Grand potential of free fermions on the square-centred square–octagon lattice with two types of bond at T = 1

The infinite square-centred square–octagon lattice has sites A to E in each cell (r₁,r₂). With a bare letter meaning cell 0, the bonds of type 1 are the translates of A–C, A–E(0,−1), B–C, B–D(−1,0), C–D and C–E; those of type 2 are the translates of A–B, A–D, B–E and D–E. Spinless fermions hop with the one-particle matrix h, whose elements are −2 on type 1 and −1 on type 2, with site energies 0 on A, B, D, E and 2 on C measured from the chemical potential. With Boltzmann's constant 1, bound W = 1/5 − T ln 2 − Ω, where Ω is the grand potential per site.

Bounds are rounded outwards (lower ones down, upper ones up), and the gaps between them come from the printed numbers. The factor by which the site weights grow is rounded up to a multiple of 1/2.

Over h's eigenvalues ε, Ω = ⟨ε⟩/2 − T⟨ln 2cosh(ε/2T)⟩. So W is the mean of g(x) = ln cosh((1/2)√x) over the spectrum of x = h². As a sum of T ln(1 + x/ν²) over Matsubara frequencies ν, g has derivatives of alternating sign. The absolute entries of h map the site weights (2, 2, 3, 2, 2) to (14, 14, 22, 14, 14), at most 15/2 times as much, so x ≤ 225/4.

Summing the squares in a row of hᵏ gives the diagonal of h²ᵏ.
At A, B, D and E, h²: 2×2² + 2×1² = 10; h⁴: 10² + 6² + 3×4² + 4×2² = 200; h⁶: 48² + 32² + 2×20² + 2×12² + 6×8² + 4×4² + 4×2² = 4880.
At C, h²: 5×2² = 20; h⁴: 20² + 4×4² = 464; h⁶: 4×48² + 40² + 4×8² + 8×4² = 11200; h⁸: 464² + 4×120² + 4×24² + 12×16² + 8×8² = 278784.

For k = 0, 1, …, the moments mₖ = ⟨xᵏ⟩ begin 1, 12, 1264/5, 6144, 796672/5, 4319744, 121447424, 17618860032/5. The means of (225/4 − x)xᵏ begin 177/4, 2111/5, 8076, 931328/5, 4642816, 121538176.

A Gauss, Radau or Lobatto rule replaces the spectrum by a few weighted nodes with the same moments up to order K, fixing none, one or both ends of x's range as nodes. The others are the roots of a polynomial that is orthogonal under the weight which vanishes at those ends. The rule integrates a Hermite interpolant of g, whose remainder has one sign, so rules with a node at 0 give lower bounds and the others upper bounds.
K = 1: Lobatto gives (59/75) g(0) + (16/75) g(225/4), so W ≥ 0.652.
   Gauss gives g(12), so W ≤ 1.070.
K = 2: Radau gives (34/79) g(0) + (45/79) g(316/15), so W ≥ 0.918.
   Radau gives 0.9474 g(8444/885) + 0.05264 g(225/4) ≈ 0.849 + 0.161, so W ≤ 1.010.
K = 3: Lobatto gives 0.3943 g(0) + 0.5946 g(19.13) + 0.01114 g(225/4) ≈ 0 + 0.8956 + 0.0341, so W ≥ 0.929.
   Gauss, from the roots of 85x² − 2430x + 7672, gives 0.6074 g(3.614) + 0.39260 g(24.974) ≈ 0.241 + 0.712, so W ≤ 0.953.
K = 4: Radau, from the roots of 959x² − 35040x + 247168, gives 0.2797 g(0) + 0.42668 g(9.550) + 0.29365 g(26.988) ≈ 0 + 0.3825 + 0.5608, so W ≥ 0.9433.
   Radau, from the roots of x² − 26.9810x + 74.9235, gives 0.57562 g(3.1430) + 0.422087 g(23.838) + 0.00229586 g(225/4) ≈ 0.2016 + 0.7410 + 0.0070, so W ≤ 0.9496.
K = 5: Lobatto, from the roots of x² − 33.9739841x + 208.688527, gives 0.2527 g(0) + 0.4136955 g(8.050025) + 0.3328558 g(25.92396) + 0.0007253 g(225/4) ≈ 0 + 0.323682 + 0.618699 + 0.002218, so W ≥ 0.9445.
   Gauss, from the roots of 21601x³ − 1059860x² + 13303352x − 24424160, gives 0.490317 g(2.2063) + 0.339586 g(17.391) + 0.170097 g(29.468) ≈ 0.1244 + 0.4779 + 0.3445, so W ≤ 0.9468.

Gaps are relative to the last row's midpoint, W ≈ 0.946, and some odd K are skipped.
K | W ≥ | W ≤ | gap/W
6 | 0.94587 | 0.94653 | 0.070%
7 | 0.94596 | 0.94618 | 0.023%
8 | 0.946083 | 0.946150 | 0.0071%
10 | 0.9461012 | 0.9461087 | 0.00079%
12 | 0.94610349 | 0.94610433 | 8.9×10⁻⁵%
These rules and 20 exact moments took 0.2 s. The high-temperature series begins 3/2 − 79/60 + 32/15 − 6613/1575 ≈ −1.882, with growing terms from the second on. Over a range of T, K = 8 gives:
T | W ≥ | W ≤
4 | 0.356284 | 0.356285
2 | 0.630688 | 0.630689
1 | 0.946083 | 0.946150
1/2 | 1.1914 | 1.1942
1/4 | 1.337 | 1.351

Now reverse the hopping's sign on the A–C and A–D bonds.
At A and B, h²: 2×2² + 2×1² = 10; h⁴: 10² + 5×4² + 4×2² = 196; h⁶: 52² + 32² + 18² + 10² + 7×8² + 4×4² + 4×2² = 4680.
At C, h²: 5×2² = 20; h⁴: 20² + 6×4² = 496; h⁶: 56² + 2×52² + 2×44² + 6×8² + 8×4² = 12928.
At D and E, h²: 2×2² + 2×1² = 10; h⁴: 10² + 4×4² + 4×2² = 180; h⁶: 44² + 32² + 18² + 10² + 8×8² + 4×4² + 4×2² = 3976.
The moments become 1, 12, 1248/5, 6048, 776256/5, 4102528, …, first differing at m₂. With the same K for both models, it takes K = 4 to prove that this lowers Ω, by W ≥ 0.9502 against the old bound, W ≤ 0.9496.